Cutting 4-aminobenzaldehyde into fragments: lower bounds in the Hubbard model

The molecule is C₇H₇NO, with the SMILES Nc1ccc(C=O)cc1. Its nine heavy atoms, numbered in that order, have one π orbital each, and the nine bonds are 1–2–…–7, 8–9, 2–9 and 5–8. The Hamiltonian is H = −t Σ hᵢⱼ + Σ εᵢnᵢ + U Σ nᵢ↑nᵢ↓, where hᵢⱼ = Σσ (c†ᵢσ cⱼσ + h.c.) hops along a bond. Here t = 1 and U = 4, so energies are in units of t. The site energy εᵢ is −3.5 on nitrogen 1, −1 on oxygen 7, and 0 elsewhere.

We bound E₀, the lowest energy of this finite lattice model with 10 π electrons, using interacting pieces of at most six atoms.

Bounds are rounded outwards (lower ones down, upper ones up). Gaps and percentages come from the printed numbers.

From above, the best determinant found, which breaks spin symmetry with |n↑ − n↓| up to 0.85, gives −8.044 and a Lanczos vector of spin 0 over 15,876 determinants gives E₀ ≤ −9.108, with a hopping energy of −8.79. For a lower bound, put xᵢ = nᵢ − 1 and qᵢ = xᵢ²/2. Since Σxᵢ = 1, the on-site terms equal 4Σqᵢ − 3.5x₁ − x₇ − 2.5, and any multiple μ(Σxᵢ − 1) can be subtracted. If H is cut into pieces, E₀ is at least the sum of their lowest eigenvalues, each taken over all electron numbers N and spins S (Anderson's bound).

Start with the bonds. Each term is shared equally among those of the nine pieces that contain it. Here μ = 0.6, which leaves a constant of −1.9. Like pieces share a row.

piece | how many | N, S | energy ≥
−h₁₂ + 4q₁ + (4/3)q₂ − 4.1x₁ − 0.2x₂ | 1 | 3, 1/2 | −2.444
−h₂₃ + (4/3)q₂ + 2q₃ − 0.2x₂ − 0.3x₃ | 5 | 2, 0 | −1.335
−h₃₄ + 2(q₃ + q₄) − 0.3(x₃ + x₄) | 2 | 2, 0 | −1.237
−h₆₇ + 2q₆ + 4q₇ − 0.3x₆ − 1.6x₇ | 1 | 2, 0 | −1.089

So E₀ ≥ −1.9 − 2.444 − 5×1.335 − 2×1.237 − 1.089 = −14.582. The pieces' ground states disagree: ⟨q₂⟩ is 0.053 in {1, 2} but 0.154 in {2, 9} (the symmetry-averaged trial state has 0.130). Moving a little of a term to the piece where it contributes the higher energy raises the sum.

The next table tunes the shares, then adds a free-electron piece that spans the whole graph (its minimum is −Σ|one-electron levels|), and then lets overlapping pieces trade terms Sᵢ·Sⱼ, xᵢxⱼ and longer hops that cancel in the sum. Each entry has its own tuned μ. A piece that lies inside a larger one is dropped. A linking piece is a bond that those rings miss, with its neighbours if that makes at most six.

pieces | how many | atoms in each | equal | tuned | free piece | trades | gap/hopping energy | seconds
bonds | 9 | 2 | −14.575 | −14.372 | −12.451 | −12.451 | 38% | 1.3
stars (an atom and its neighbours) | 7 | 3–4 | −10.682 | −9.917 | −9.917 | −9.888 | 8.9% | 2.9
connected triples | 11 | 3 | −11.387 | −10.429 | −10.402 | −10.350 | 14% | 2.7
hexagons with linking pieces | 3 | 4–6 | −10.018 | −9.494 | −9.494 | −9.409 | 3.4% | 8.2
connected sets of four | 14 | 4 | −10.898 | −9.798 | −9.798 | −9.590 | 5.5% | 6.0
bonds with all their neighbours | 7 | 4–5 | −10.615 | −9.628 | −9.628 | −9.472 | 4.1% | 5.8

For the hexagons with linking pieces, the three steps remove 58%, 0% and 9% of the equal shares' gap.

Here is a whole certificate on the hexagons with linking pieces, with the shares from the column “trades” rounded. Here μ = 0.72, which leaves a constant of −1.78. One piece is left with no terms. A piece's slack is its mean in the trial state less its bound.

piece | copies | N, S | energy ≥ | slack
−h₁₂ − 0.25(h₂₃ + h₂₉) + 0.03h₃₉ + 4q₁ + 2.13q₂ + 0.24(q₃ + q₉) − 4.22x₁ − 0.14x₂ + 0.04(x₃ + x₉) − 0.09(x₂x₃ + x₂x₉) − 0.21x₃x₉ − 0.13(S₂·S₃ + S₂·S₉) + 0.09S₃·S₉ | 1 | 4, 0 | −2.712 | 0.047
−0.75(h₂₃ + h₂₉) − (h₃₄ + h₈₉) − 0.03h₃₉ − 0.51(h₄₅ + h₅₈) + 0.19h₄₈ + 1.87q₂ + 3.76(q₃ + q₉) + 3.64(q₄ + q₈) + 0.76q₅ − 0.58x₂ − 0.76(x₃ + x₉) − 0.55(x₄ + x₈) − 0.44x₅ + 0.09(x₂x₃ + x₂x₉) + 0.21x₃x₉ + 0.02(x₄x₅ + x₅x₈) + 0.31x₄x₈ + 0.13(S₂·S₃ + S₂·S₉) − 0.09S₃·S₉ − 0.24(S₄·S₅ + S₅·S₈) − 0.26S₄·S₈ | 1 | 7, 1/2 | −2.897 | 0.162
−0.49(h₄₅ + h₅₈) − 0.19h₄₈ − (h₅₆ + h₆₇) + 0.36(q₄ + q₈) + 3.24q₅ + 4(q₆ + q₇) − 0.17(x₄ + x₈) − 0.28x₅ − 0.72x₆ − 1.72x₇ − 0.02(x₄x₅ + x₅x₈) − 0.31x₄x₈ + 0.24(S₄·S₅ + S₅·S₈) + 0.26S₄·S₈ | 1 | 5, 1/2 | −2.028 | 0.099

So E₀ ≥ −1.78 − 2.712 − 2.897 − 2.028 = −9.417. The slacks add up to 0.308, which is this certificate's gap up to rounding, and 53% of that lies in the piece on {2, 3, 4, 5, 8, 9}. The best entry in the table of all the cuts gives −9.409 ≤ E₀ ≤ −9.108.